Exactly solvable pieces for the spin-5/2 Heisenberg model on the J₁–J₂ diamond lattice, J = (−1, 1/4)

Spins 5/2 sit on the infinite J₁–J₂ diamond lattice. Its 3D cell has two sites (A1, A2), and A2(1,0,0) is A2 shifted by (1,0,0) cells. Each cell's 16 bonds form two symmetry classes:
class 1, J₁ = −1: A1–A2, A1–A2(1,0,0), A1–A2(0,1,0), A1–A2(0,0,−1) (first neighbours, making a connected net)
class 2, J₂ = 1/4: A1–A1(1,0,0), A1–A1(0,1,0), A1–A1(0,0,1), A1–A1(1,−1,0), A1–A1(1,0,1), A1–A1(0,1,1), A2–A2(1,0,0), A2–A2(0,1,0), A2–A2(0,0,1), A2–A2(1,−1,0), A2–A2(1,0,1), A2–A2(0,1,1) (second neighbours, making separate nets)
H = Σ J Sᵢ·Sⱼ counts each bond once, with ħ = 1. Bound the ground-state energy per site, e.

Decimal bounds are rounded outwards (lower ones down, upper ones up). Gaps and percentages come from the printed numbers.

Let cₖ be the mean of ⟨S·S⟩ over class k. The classes have 2 and 6 bonds per site, so e = −2c₁ + (3/2)c₂. An operator inequality on a small piece, averaged over its symmetry copies, constrains c₁ and c₂ in any state. Minimizing e under such constraints gives a lower bound. A piece's sites are numbered as listed, and a sum of spins shares its letter with its quantum number.

Single bonds allow −35/4 ≤ c₁, c₂ ≤ 25/4, so e ≥ −205/8, with the optimum c = (25/4, −35/4).

Stars.
(a) On the twelve-arm star {A1, A1(1,0,0), A1(−1,0,0), A1(0,1,0), A1(0,−1,0), A1(0,0,1), A1(0,0,−1), A1(1,−1,0), A1(−1,1,0), A1(1,0,1), A1(−1,0,−1), A1(0,1,1), A1(0,−1,−1)}, K = S₂+…+S₁₃ and T = S₁+K give S₁·K = (1/2)T(T+1) − (1/2)K(K+1) − 35/8, with minimum −155/2 at (K, T) = (30, 55/2) (next −75 at (29, 53/2), then −145/2 at (28, 51/2)). Its twelve bonds of class 2 give 12c₂ ≥ −155/2, which the last optimum's −105 violates.
By c₁ ≤ 25/4 and (a), e = 2(−c₁) + (1/8)(12c₂) ≥ −25/2 − 155/16 = −355/16, now at c = (25/4, −155/24).

Simplices.
(b) On the tetrahedron {A1, A1(1,0,0), A1(1,−1,0), A1(1,0,1)}, T = S₁+S₂+S₃+S₄ gives S₁·S₂ + S₁·S₃ + S₁·S₄ + S₂·S₃ + S₂·S₄ + S₃·S₄ = (1/2)T(T+1) − 35/2, with minimum −35/2 at T = 0 (next −33/2 at 1, then −29/2 at 2). Its six bonds of class 2 give 6c₂ ≥ −35/2, which the last optimum's −155/4 violates.
By c₁ ≤ 25/4 and (b), e = 2(−c₁) + (1/4)(6c₂) ≥ −25/2 − 35/8 = −135/8, now at c = (25/4, −35/12).

Complete multipartite pieces.
(c) On the square pyramid {A1(1,0,0), A1, A1(1,1,1), A1(0,1,0), A1(1,0,1)}, K = S₂+S₃, L = S₄+S₅ and T = S₁+K+L give S₁·K + S₁·L + K·L = (1/2)T(T+1) − (1/2)L(L+1) − (1/2)K(K+1) − 35/8, with minimum −34 at (K, L, T) = (5, 5, 1/2) (next −65/2 at (5, 5, 3/2)). Its eight bonds of class 2 give 8c₂ ≥ −34, which the last optimum's −70/3 satisfies.
They gain nothing, as c = (25/4, −35/12) still satisfies all 6 inequalities kept for these pieces. The others aren't listed here.

Pieces with weighted inner bonds.
(d) On the 5-site simplex {A1, A2, A2(1,0,0), A2(0,1,0), A2(0,0,−1)}, K = S₂+S₃+S₄+S₅ and T = S₁+K give −2S₁·K + S₂·S₃ + S₂·S₄ + S₂·S₅ + S₃·S₄ + S₃·S₅ + S₄·S₅ = −T(T+1) + (3/2)K(K+1) − 35/4, with minimum −55/2 at (K, T) = (4, 13/2) and (5, 15/2) (next −53/2 at (3, 11/2) and (6, 17/2), then −49/2 at (2, 9/2) and (7, 19/2)). Its bonds 1–2, 1–3, 1–4, 1–5 (class 1) and 2–3, 2–4, 2–5, 3–4, 3–5, 4–5 (class 2), counted with their weights, give −8c₁ + 6c₂ ≥ −55/2, which the last optimum's −135/2 violates.
By (d), e = (1/4)(−8c₁ + 6c₂) ≥ −55/8, now at c = (25/8, −5/12).

Trial states give upper bounds.
Put the whole cell up, reversing with each step along the third axis. Then 1 of 4 and 6 of 12 bonds are antiparallel, so c = (25/8, 0) and e ≤ −25/4 = −6.25.
On each antiparallel bond of class 2, with i up and j down, now apply exp(−2iθ SˣᵢSʸⱼ), and write s = sin θ, u = cos θ. These gates commute, and a partner of spin S shortens a site's mean spin by u^(2S). Summing 2S over a site's partners gives m = 30. With g = uᵐ⁻¹, a gated bond's ⟨S·S⟩ is multiplied by gᵢgⱼ + s(gᵢ + gⱼ), and any other's by u^(2S) for each partner that its ends don't share:
  c₁ = (25/8)u⁶⁰
  c₂ = (25/8)u⁴⁰ − (25/8)u⁵⁸ − (25/4)su²⁹
At s = 0.02, c ≈ (3.08772, −0.11313) and e ≤ −6.3451.

Each row keeps the pieces above it, except in the last column. Gaps run from the exact fractions above to the −6.3451 of the gated state, relative to its magnitude.
pieces added | inequalities kept for these pieces (the strongest for each left side) | e ≥ | gap | e ≥ from these and single bonds
single bonds | 4 | −25.6250 | 304% | −25.6250
stars | 4 | −22.1875 | 250% | −22.1875
simplices | 4 | −16.8750 | 166% | −16.8750
complete multipartite pieces | 6 | −16.8750 | 166% | −18.8750
pieces with weighted inner bonds | 474 | −6.8750 | 8.4% | −6.8750
The last column also rests on:
  for complete multipartite pieces, e = 2(−c₁) + (3/16)(8c₂) ≥ −25/2 − 51/8 = −151/8
Of the inequalities kept in all rows together, 484 aren't printed above, as no bound in the table needs them.

So −6.8750 ≤ e ≤ −6.3451. With e ≤ −6.3451, the inequalities above force c₁ ≥ 0.985; −2.917 ≤ c₂ ≤ 4.104.